Bound states of a waveguide link with two leads

· · ↑ · · ·
· · A B · ·
· · · C · ↑
· · D E F G
· · H · I ·
J K L · · ·

A to L are unit squares. Each arrow continues its row or column to infinity. With hard walls, bound the eigenvalues λₙ of −∇² below the continuum.

Bounds are rounded outwards (lower ones down, upper ones up). Gaps and binding energies come from the printed numbers.

The leads are 1 wide, so the continuum's edge is π² = 9.869604. Hersch's method gives each shared border its own number p, and adds p∫ψ² over that border to the energy on one side and −p∫ψ² on the other, which changes nothing in total. Each piece then separates into intervals with these Robin coefficients at their ends (∞ at walls), and λ₁ is at least the lowest piece's level. The table gives each interval's two coefficients and its ground state, with rounded constants and coordinates measured within the piece, and adds up the exact levels, each rounded down.

piece | x ends: ground state | y ends: ground state | level ≥
A | (∞, −0.8): sin(0.759x) | (∞, 2): sin(2.29y) | 0.57 + 5.23 = 5.80
B | (0.8, ∞): sin(1.96(1−x)) | (−0.2, ∞): sin(1.43(1−y)) | 3.83 + 2.05 = 5.88
C | (∞, ∞): sin(πx) | (−1.9, 0.2): cosh(1.96(1−y) + 0.10) | 9.86 − 3.86 = 6.00
D | (∞, −0.7): sin(0.921x) | (1.9, ∞): sin(2.27(1−y)) | 0.84 + 5.14 = 5.98
E | (0.7, 0.1): cos(0.825x − 0.70) | (∞, 1.9): sin(2.27y) | 0.67 + 5.14 = 5.81
F | (−0.1, 0.8): cos(0.707x + 0.14) | (2.1, ∞): sin(2.31(1−y)) | 0.49 + 5.33 = 5.82
G | (−0.8, ∞): sin(0.759(1−x)) | (∞, 2): sin(2.29y) | 0.57 + 5.23 = 5.80
H | (∞, ∞): sin(πx) | (0.8, −1.9): cosh(1.93y + 0.44) | 9.86 − 3.74 = 6.12
I | (∞, ∞): sin(πx) | (∞, −2.1): sinh(2.03y) | 9.86 − 4.12 = 5.74
J | (∞, −2.1): sinh(2.03x) | (∞, ∞): sin(πy) | −4.12 + 9.86 = 5.74
K | (2.1, −2): sinh(2.00x + 1.8) | (∞, ∞): sin(πy) | −4.00 + 9.86 = 5.86
L | (2, ∞): sin(2.29(1−x)) | (∞, −0.8): sin(0.759y) | 5.23 + 0.57 = 5.80

The leads at A and G, with p = −2, have π² − 2² ≥ 5.86. So λ₁ ≥ 5.74.

Cutting off a lead 1.5 widths down with a Robin wall of coefficient κ leaves a tail that costs at least its threshold minus κ². So λₙ is at least the smaller of that and the cut region's n-th level, which finite elements bound by Lehmann–Goerisch. The same functions, with tails that decay at the rate κ, give upper bounds. Binding is the edge minus the upper bound.

n | κ | lower | upper | binding/edge | gap/binding
1 | 1.682 | 7.03850 | 7.03879 | 28.7% | 0.010%
2 | 1.222 | 8.37343 | 8.37363 | 15.2% | 0.013%
3 | 1.094 | 8.67112 | 8.67135 | 12.1% | 0.019%
4 | 0.7618 | 9.28870 | 9.28898 | 5.88% | 0.048%

Neumann cuts at the arrows' tails leave level 5 at or above 10.44, so exactly four levels lie below the edge. The maps give the trial probabilities in percent (uncertified), with the sign of ψ, or ± where both signs matter.

n = 1, with 1% in the leads:
 ·  · <1  1  ·  ·
 ·  ·  ·  7  ·  ·
 ·  ·  8 36 34  7
 ·  ·  1  ·  5  ·
<1 <1 <1  ·  ·  ·

n = 2, with 8% in the leads:
  ·   · −12 −15   ·   ·
  ·   ·   ·  −9   ·   ·
  ·   ·  −8  −9 +17 +14
  ·   ·  −3   ·  +4   ·
 <1  <1  −1   ·   ·   ·

n = 3, with 11% in the leads:
  ·   · +26 +21   ·   ·
  ·   ·   ·  ±3   ·   ·
  ·   · −11  −7  +4  +5
  ·   ·  −6   ·  +1   ·
 <1  −1  −4   ·   ·   ·

n = 4, with 4% in the leads:
  ·   ·  +2  <1   ·   ·
  ·   ·   ·  −2   ·   ·
  ·   ·  ±1  −6  ±1  +4
  ·   · +16   ·  <1   ·
 +2 +20 +42   ·   ·   ·